Onsager's bound for 36 line charges in an anisotropic harmonic trap

36 classical line charges (or point vortices) move in a plane: 30 of kind A (charge q = 1) and 6 of kind B (charge q = 6). A pair at distance r has the energy −qq′ ln r, and the trap gives each particle q(2x² + 3y²)/2. Enclose the lowest energy E₀.

Bounds are rounded outwards (lower ones down, upper ones up). Gaps come from the printed bounds.

Onsager's idea is to smear each charge over a disc of radius a. By Newton's theorem that can only lower the repulsions, and it adds the self-energy q²(1/8 − ½ ln a). The result is a charged fluid, whose energy is convex in its density, so it can't lie below the fluid's equilibrium.

The fluid. A uniform ellipse with charge Q = 66 and semi-axes X, Y has the inner field 2Q(x/X, y/Y)/(X + Y). To cancel the trap it needs X(X + Y) = 66 and Y(X + Y) = 44. So (X + Y)² = 110, X = 6.2929 and Y = 4.1952. Its energy is Q²[3/8 − ½ ln((X + Y)/2)] = 4356[3/8 − ¼ ln(55/2)] = −1975.649.

Smearing also raises a particle's trap energy by (5/8)qa². The two costs are least at a² = (2/5)q, when the disc has the fluid's density, and then total q²(3/8 − ½ ln a). The table uses the unrounded a.
kind | a | cost each | cost in all
A | 0.6325 | 0.60407 | 18.122
B | 1.5492 | 5.62078 | 33.725
Subtracting 51.847 gives E₀ ≥ −2027.496.

The best of 300 numerical descents gives −2027.496 ≤ E₀ ≤ −2027.089. Smearing adds 24.60 to each of its second moments Σqx², which the table compares with the fluid's.
axis | fluid's edge | farthest particle | fluid's moment | crystal's | smeared crystal's
x | 6.29 | 5.79 | 653.4 | 628.7 | 653.3
y | 4.20 | 3.71 | 290.4 | 265.9 | 290.5

Overlapping discs account for 8.7% of the gap (uncertified, from unrounded values): 34 AA pairs within 1.26, the closest at 1.03 (3.5%); 32 AB pairs within 2.18, the closest at 1.96 (4.3%) and 2 BB pairs within 3.10, the closest at 2.91 (0.9%). The rest is the smeared crystal's energy above the fluid's. Relative to Σq² = 246, the gap is 0.17%. Other shapes, each at its best size, do no better:
smearing | lower bound | gap
hollow rings | −2039.4 | 5.0%
Gaussian clouds | −2032.25 | 2.1%
discs of one radius, 1.221 | −2043.4 | 6.6%